Density-matrix conditions for a seven-site cluster with 10 bonds in the Hubbard model

The seven sites have one orbital each, and the 10 bonds are 1–2–3–4–5–6, 2–6, 2–7, 3–6, 3–7 and 5–7. The Hamiltonian is H = −t Σ hᵢⱼ + U Σ nᵢ↑nᵢ↓, where hᵢⱼ = Σσ (c†ᵢσ cⱼσ + h.c.) hops along a bond. Here t = 1 and U = 8, so energies are in units of t.

We bound E₀, the lowest energy of this finite lattice model with four electrons and any spin, by minimizing ⟨H⟩ under conditions that every two-electron density matrix obeys. The dual solutions are verified in interval arithmetic.

Bounds are rounded outwards (lower ones down, upper ones up). Gaps, gains and their percentages come from the printed numbers.

The one-electron levels are −3.156, −1, 0 (three times), 1.631 and 2.525, so four free electrons close a shell below a gap of 1.000. The best determinant found, with Sᶻ = 1, gives E₀ ≤ −5.146 and a Lanczos vector of spin 0 over 441 determinants gives E₀ ≤ −6.196, a correlation energy of 1.050.

Averaged over spin rotations and the symmetry (6↔7), the one- and two-electron density matrices have 437 distinct entries, which fix ⟨H⟩ and are tied by ⟨Σnᵢ⟩ = 4 and ⟨c†c(Σnᵢ − 4)⟩ = 0. Condition D asks for ⟨A†A⟩ ≥ 0 for every combination A of products cc, which gives blocks of 28 singlet and 21 triplet pairs. Alone, it lets all 6 electron pairs take the ground state of two electrons with the one-body terms divided by 3. That energy is at least −1.7790 for a singlet and −1.3855 for a triplet, so E₀ ≥ 6×(−1.7790) = −10.6740. This puts 3.55 electrons in one orbital.

Q does the same for c†c†, and G for c†c less a constant, with 49 charge and 49 spin operators. T1 and T2 ask for ⟨A†A + AA†⟩ ≥ 0 with A made of ccc or of c†cc, in which three-electron terms cancel; T2 has 343 spin-½ and 147 spin-3/2 operators. Symmetry splits the blocks further.

conditions | largest block | seconds | E₀ ≥ | gap/correlation energy
DQ | 22 | 0.1 | −7.136 | 90%
DG | 37 | 0.3 | −6.474 | 26%
DQG | 37 | 0.3 | −6.451 | 24%
DQG + T1 | 76 | 0.7 | −6.391 | 19%
DQG + T2 terms within a bond | 48 | 0.4 | −6.449 | 24%
DQG + T2 terms on any two sites | 99 | 0.6 | −6.417 | 21%
DQG + T1 + T2 | 234 | 5.4 | −6.255 | 5.6%

The optima found violate the missing conditions by these lowest eigenvalues, for A with a unit vector of coefficients over distinct products of spin orbitals.

optimum | Q (singlet, triplet) | G (charge, spin) | T1 (spin ½, 3/2) | T2 (spin ½, 3/2)
D | −0.86, −0.86 | −0.49, −3.6 | −0.92, −0.92 | −3.6, −3.6
DQ | imposed | −0.11, −0.21 | −0.069, −0.046 | −0.23, −0.27
DG | −0.037, ≥ 0 | imposed | −0.057, −0.00063 | −0.091, −0.024
DQG | imposed | imposed | −0.049, ≥ 0 | −0.063, −0.024
DQG + T1 | imposed | imposed | imposed | −0.037, −0.021

A most violated T2 operator at the DQG optimum has 1%, 62% and 37% of its weight on one, two and three sites. Of the 0.196 that T1 and T2 gain together, T1 alone brings 31% and T2 within bonds 1%. Taking one block out of DQG lowers its unrounded bound by 3.142 for D's singlets, 0.345 for G's spin block, 0.042 for G's charge block, 0.029 for D's triplets and 0.023 for Q's singlets, and by under 0.001 for Q's triplets. Some of the uncertified optimal moments compare with the symmetry-averaged trial state's as follows.

moment | DQ | DQG | all five | trial state
⟨n₁⟩ | 0.618 | 0.719 | 0.736 | 0.769
⟨n₂⟩ | 0.688 | 0.637 | 0.627 | 0.628
⟨n₃⟩ | 0.529 | 0.502 | 0.497 | 0.490
⟨n₄⟩ | 0.656 | 0.674 | 0.680 | 0.693
⟨n₅⟩ | 0.608 | 0.585 | 0.566 | 0.558
⟨n₁↑n₁↓⟩ | 0.003 | 0.004 | 0.005 | 0.006
⟨n₂↑n₂↓⟩ | 0.011 | 0.023 | 0.028 | 0.031
⟨n₃↑n₃↓⟩ | 0.003 | 0.012 | 0.015 | 0.016
⟨n₄↑n₄↓⟩ | 0.003 | 0.006 | 0.008 | 0.010
⟨n₅↑n₅↓⟩ | 0.005 | 0.009 | 0.011 | 0.013
⟨h₁₂⟩ | 0.942 | 0.843 | 0.814 | 0.823
⟨h₂₃⟩ | 0.719 | 0.694 | 0.709 | 0.713
⟨h₂₆⟩ | 0.715 | 0.700 | 0.718 | 0.730
⟨h₃₄⟩ | 0.484 | 0.485 | 0.453 | 0.409
⟨h₃₆⟩ | 0.836 | 0.781 | 0.794 | 0.812
⟨S₁·S₂⟩ | −0.208 | −0.165 | −0.159 | −0.177
⟨S₂·S₃⟩ | −0.154 | −0.092 | −0.087 | −0.084
⟨S₂·S₆⟩ | −0.112 | −0.079 | −0.077 | −0.076
⟨S₃·S₄⟩ | −0.033 | −0.024 | −0.011 | −0.002
natural occupation 1 | 1.916 | 1.846 | 1.841 | 1.834
natural occupation 2 | 1.597 | 1.468 | 1.438 | 1.509
natural occupation 3 | 0.184 | 0.304 | 0.372 | 0.372
natural occupation 4 | 0.105 | 0.176 | 0.152 | 0.130

As U varies, the first three rungs give these lower bounds.

U | best determinant | trial spin | E₀ ≤ | DQ | DG | DQG | last gap/correlation energy
−4 | −11.683 | 0 | −12.356 | −26.008 | −12.465 | −12.458 | 15%
1 | −7.6799 | 0 | −7.7530 | −7.844 | −7.7615 | −7.7588 | 7.9%
2 | −7.059 | 0 | −7.331 | −7.580 | −7.366 | −7.358 | 9.9%
4 | −6.172 | 0 | −6.767 | −7.319 | −6.887 | −6.870 | 17%
8 | −5.146 | 0 | −6.196 | −7.136 | −6.474 | −6.451 | 24%
16 | −4.477 | 0 | −5.765 | −7.030 | −6.204 | −6.178 | 32%